Delsarte–Yudin bounds for 60 pure states on ℂP² with the flat-topped repulsion exp(−(r/0.6)³)

N = 60 pure states of a system with 3 levels act as classical particles. Unit vectors x and y have the distance r = √(1 − |⟨x,y⟩|²). The energy E sums exp(−(r/0.6)³) over all 1770 pairs, and E₀ is its minimum. Particles may coincide.

Bounds are rounded outwards (lower ones down, upper ones up). Gaps and the slack on the trial come from the printed bounds.

Write exp(−(r/0.6)³) as f(t), with t = |⟨x,y⟩|². The zonal polynomials of ℂP² are P₁ = (3t − 1)/2, P₂ = (10t² − 8t + 1)/3, P₃ = (35t³ − 45t² + 15t − 1)/4, P₄ = (126t⁴ − 224t³ + 126t² − 24t + 1)/5, P₅ = (462t⁵ − 1050t⁴ + 840t³ − 280t² + 35t − 1)/6, … By the addition theorem, each structure factor S_k = 1 + (1/30) Σ_pairs P_k(t) is a sum of squares. For h = Σ c_k P_k,
E = 1800 c₀ − 30 h(1) + Σ_pairs (f − h) + 30 Σ_(k≥1) c_k S_k,
so E₀ ≥ 1800 c₀ − 30 h(1) if h ≤ f and c₁, c₂, … ≥ 0. Numerically f = 0.151 + 0.505 P₁ + 0.412 P₂ + 0.0780 P₃ − 0.0678 P₄ − 0.0517 P₅ − 0.0169 P₆ + … The negative P₄ term rules out h = f.

Linear programs find h, and interval arithmetic proves h ≤ f. The dual optimum (uncertified) gives a particle w partners at each contact point t, and its first negative S_k shows the least degree worth trying next.
degree | t (w) with w ≥ 0.01 | f(t) | lower bound | next S_k ≤ −0.002 (k ≤ 20) | seconds
1 | 0.322 (59) | 0.075 | 133.5 | S₂ = −9.6 | 0.05
2 | 0 (18.9), 0.474 (40.1) | 0.01, 0.171 | 210.9 | S₃ = −6.4 | 0.04
3 | 0 (15), 0.4 (41.7), 1 (2.3) | 0.01, 0.116, 1 | 219.75 | S₅ = −0.48 | 0.05
5 | 0.006 (15.5), 0.403 (41.2), 1 (2.3) | 0.01, 0.118, 1 | 219.95 | – | 0.06

The best of 300 descents puts the particles on 18 sites, to within r = 0.02: 6 sites holding 4 and 12 sites holding 3. Between sites t runs from 0.0001 to 0.481. Its S_k start 0.0035, 0.021, 0.75, 8.9, 0.42, 3.6. Its verified energy gives 219.95 ≤ E₀ ≤ 222.74. Random positions average 267.83, so the correlation energy (the amount that the upper bound saves) is 45.09. Relative to the correlation energy, the gap is 198% at degree 1, 26% at 2, 6.6% at 3 and 6.2% at 5.

A short certificate is exactly
h = 0.1387 + 0.458 P₁ + 0.344 P₂ + 0.059 P₃,
with h ≤ f proved on 19 subintervals. It has h(1) = 0.9997 against f(1) = 1, so E₀ ≥ 219.66. Its slack on the trial is 3.08. From unrounded values, the S_k supply 52.3% of that, including S₂ (7.1%) and S₃ (43.6%). The table shares out the rest, assigning the trial's pairs to the nearest local minimum of f − h.
t | P₁, P₂, P₃ | f | h | pairs | share of slack
0 | −0.5, 0.333, −0.25 | 0.0098 | 0.0096 | 455 | 13.4%
0.399 | 0.099, −0.2, 0.011 | 0.1157 | 0.1157 | 1243 | 33.6%
1 | 1, 1, 1 | 1.0000 | 0.9997 | 72 | 0.7%

The same h gives E₀ ≥ 0.06935N² − 0.49985N for every N.
N | lower | trial's sites × occupancy | upper
58 | 204.30 | 4×4 + 14×3 | 207.22
59 | 211.91 | 3×4 + 15×3 + 1×2 | 215.08
60 | 219.66 | 6×4 + 12×3 | 222.74
61 | 227.56 | 5×4 + 13×3 + 1×2 | 230.95
62 | 235.59 | 8×4 + 10×3 | 238.86

Must particles come close? If all pairs have r ≥ r₀, h ≤ f is only needed there, and degree 20 gives E ≥ 220.38 for r₀ = 0.05, E ≥ 221.54 for r₀ = 0.1 and E ≥ 225.29 for r₀ = 0.2. The last exceeds the upper bound, so every ground state has a pair with r < 0.2.